Contact forces on a line: energy bounds for AAAABB with masses 1 : 4

Particles on a continuous line, at zero total momentum, have H = Σpᵢ²/2mᵢ − Σgᵢⱼ δ(xᵢ − xⱼ), with ħ = 1, masses m_A = 1 and m_B = 4, and couplings g_AA = 0, g_AB = 1 and g_BB = 1. Like particles are bosons. Bound the bottom E of the spectrum of AAAABB, and test its stability.

Bounds given as decimals are rounded outwards (lower ones down, upper ones up), and decimal values of ε down. Percentages come from the printed numbers.

Pairs. If the kinetic energy is shared out as Σaᵢⱼpᵢⱼ², with pᵢⱼ conjugate to xᵢ − xⱼ, each attractive pair contributes at least −g²/4a. With μ the reduced mass, the naive a = 1/(10μ) drops the pairs' overall motion, and Hall and Post's a = (mᵢ + mⱼ)/(2μΣm) does not. Their optimized version also mixes spectators' momenta into each pᵢⱼ (particles are numbered alphabetically). Percentages are gaps to the best upper bound, relative to its size.
The attractive pairs AB and BB get a = (1/8, 1/20) and E ≥ 8 × (−2) − 5 = −21 (222%), or a = (25/96, 1/6) and E ≥ 8 × (−24/25) − 3/2 = −459/50 (41%). With p₁₅ = (p₁ − p₅)/2 − (55/148)(p₂ + p₃ + p₄) − (101/296)p₆ and p₅₆ = (p₅ − p₆)/2, the shares can be a = (0.32903, 0.18363), rounded down, and E ≥ −7.440 (14%).

Orderings. Cut space into the orderings of the particles, and split each contact's g into shares y and y′ for the two orderings that meet there. In one ordering, give the particles numbers u that step up by y from left to right. Completing the squares |∂ᵢΨ + 2mᵢuᵢΨ|², with Σmu shifted to 0, absorbs those shares and leaves the energy ε = −2[Σmu² − (Σmu)²/Σm], so E ≥ min ε. One choice is y = g/2. Another is Barta's, 2mᵢuᵢ = −∂ᵢ ln ψ for ψ = exp(−Σκᵢⱼ|xᵢ − xⱼ|) with κ = μg, and then ε is ψ's local energy. Mirror images are counted together.
Here κ = 0 (AA), 4/5 (AB) and 2 (BB).
ordering | ε for y = g/2 | 2mu from ψ | its ε
AAAABB | −4 | −8/5, −8/5, −8/5, −8/5, 6/5, 26/5 | −217/25
AAABAB | −17/2 | −8/5, −8/5, −8/5, −2/5, 0, 26/5 | −181/25
AAABBA | −41/8 | −8/5, −8/5, −8/5, −2/5, 18/5, 8/5 | −169/25
AABAAB | −22/3 | −8/5, −8/5, −2, 0, 0, 26/5 | −161/25
AABABA | −59/6 | −8/5, −8/5, −2, 0, 18/5, 8/5 | −149/25
AABBAA | −11/2 | −8/5, −8/5, −2, 2, 8/5, 8/5 | −153/25
ABAAAB | −35/6 | −8/5, −18/5, 0, 0, 0, 26/5 | −157/25
ABAABA | −8 | −8/5, −18/5, 0, 0, 18/5, 8/5 | −29/5
BAAAAB | −4 | −26/5, 0, 0, 0, 0, 26/5 | −169/25
Halving is limited by AABABA, where u = (0, 0, 1/2, 1, 3/2, 2) and E ≥ −2[15 − 11²/12] = −59/6 (51%). Barta's choice is limited by AAAABB, and gives E ≥ −217/25 (33%).

Best shares. Maximizing min ε, with y + y′ ≥ g at each contact, is a convex problem, whose solution is rounded here. The last column compares its multipliers with the orderings' probabilities in the best one-term trial state, each rounded so that they add up to 1.
ordering | y | ε | probability
AAAABB | 0, 0, 0, 0.77, 0.5 | −6.549 | 0.089 / 0.070
AAABAB | 0, 0, 0.617, 0.23, 0.517 | −6.543 | 0.091 / 0.079
AAABBA | 0, 0, 0.678, 0.5, 0.483 | −6.541 | 0.255 / 0.253
AABAAB | 0, 0.483, 0.383, 0, 0.564 | −6.549 | 0.072 / 0.070
AABABA | 0, 0.53, 0.322, 0.418, 0.436 | −6.554 | 0.210 / 0.224
AABBAA | 0, 0.582, 0.5, 0.582, 0 | −6.538 | 0.172 / 0.186
ABAAAB | 0.36, 0.517, 0, 0, 0.604 | −6.549 | 0.042 / 0.043
ABAABA | 0.396, 0.47, 0, 0.47, 0.396 | −6.535 | 0.062 / 0.068
BAAAAB | 0.64, 0, 0, 0, 0.64 | −6.554 | 0.007 / 0.007
So E ≥ −6.554, and with six decimals in y, E ≥ −6.545 (0.35%, 0.1 s).

Upper bounds. The state exp(−Σ c × gap between neighbours) is continuous if each rate c depends only on the two groups that the gap separates, and an ordering then has weight Π1/c, as does its mirror image.
Barta's ψ has c = 8/5 (A|AAABB), 26/5 (B|AAAAB), 16/5 (AA|AABB), 26/5 (AB|AAAB), 32/5 (BB|AAAA), 24/5 (AAA|ABB) and 26/5 (AAB|AAB), and the weighted mean of its ε gives E ≤ −6.500. Rates (1.6, 5.1, 3.2, 5.3, 6, 4.7, 5.3) give −6.512, and a sum of six such terms gives −6.522 (7.0 s).

Result. The same method bounds the fragments, whose energies are the break-up thresholds. For the whole cluster, −6.545 ≤ E ≤ −6.522. The thresholds obey E(AAABB) ≥ −5.118, E(AABB) + E(AA) ≥ −3.714, E(ABB) + E(AAA) ≥ −2.339 and E(AAAAB) ≥ −1.643, and the rest are no lower than the last, so AAAABB is stable by at least 1.4.